The saturation field of the spin-1 XXZ bond-alternating chain

Each cell n ∈ ℤ has spins aₙ and bₙ of length 1 (ħ = 1), and

H = H₀ − h Sᶻ_total, with H₀ = Σₙ [aˣₙbˣₙ + aʸₙbʸₙ + 2 aᶻₙbᶻₙ + 0.5 (bˣₙaˣₙ₊₁ + bʸₙaʸₙ₊₁) + bᶻₙaᶻₙ₊₁].

Bracket h_sat, the least h at which the polarized state is a ground state.

Upper bounds are rounded up.

The polarized state has ⟨H₀⟩ = 2 × 1 + 1 = 3 per cell. A magnon (one spin lowered by a step) of momentum k costs an eigenvalue of h + T, where the Hermitian matrix T has

T_aa = −3, T_bb = −3, T_ab = 1 + 0.5 e^(−ik).

With u = cos k, det(h + T) = h² − 6h − u + 7.75. This is (h − 4.5)(h − 1.5) at k = 0 and (h − 3.5)(h − 2.5) at k = π. Over all k, the largest root in h occurs at k = 0. Below it a magnon lowers the energy, so h_sat ≥ h₁ = 4.5, where det(h + T) = −(u − 1).

For each spin let ν = s − Sᶻ and β = S⁺/√(2s). Then, summing the quadratic form over sites, H = const + β†(h + T)β + V, with

V = Σₙ [2 ν(aₙ)ν(bₙ) + ν(bₙ)ν(aₙ₊₁) + (h − 3) ν(aₙ)(ν(aₙ) − 1)/2 + (h − 3) ν(bₙ)(ν(bₙ) − 1)/2].

At h = 4.5, with |A|² = A†A, β†(h + T)β = Σₙ [(1/2) |a⁺ₙ + b⁺ₙ|² + (1/4) |b⁺ₙ + a⁺ₙ₊₁|²]. Every part is nonnegative at h₁, so h_sat = h₁ exactly.

For comparison, H is the sum of the translates of

K = aˣ₁bˣ₁ + aʸ₁bʸ₁ + 2 aᶻ₁bᶻ₁ + (1/2) (bˣ₁aˣ₂ + bʸ₁aʸ₂) + bᶻ₁aᶻ₂ − h[(1/2) (aᶻ₁ + aᶻ₂) + bᶻ₁],

whose polarized state lies below all its states with 1, 2, 3 and 4 magnons beyond h ≈ 5.057, 4.351, 3.567 and 3.137 respectively (no larger number needs more than the highest of these), so h_sat ≤ 5.057. Adding to K the best terms that cancel between translates gives 4.50001.

With coupling g on bᶻₙaᶻₙ₊₁, the cluster a₁…a₃ confirms each h₁ as h_sat to 0.00001:

g | h₁ | reached at
−1 | 2.5 | k = 0
0.25 | 3.75 | k = 0
0.5 | 4 | k = 0
1.5 | 5 | k = 0
2 | 5.5 | k = 0
3 | 6.5 | k = 0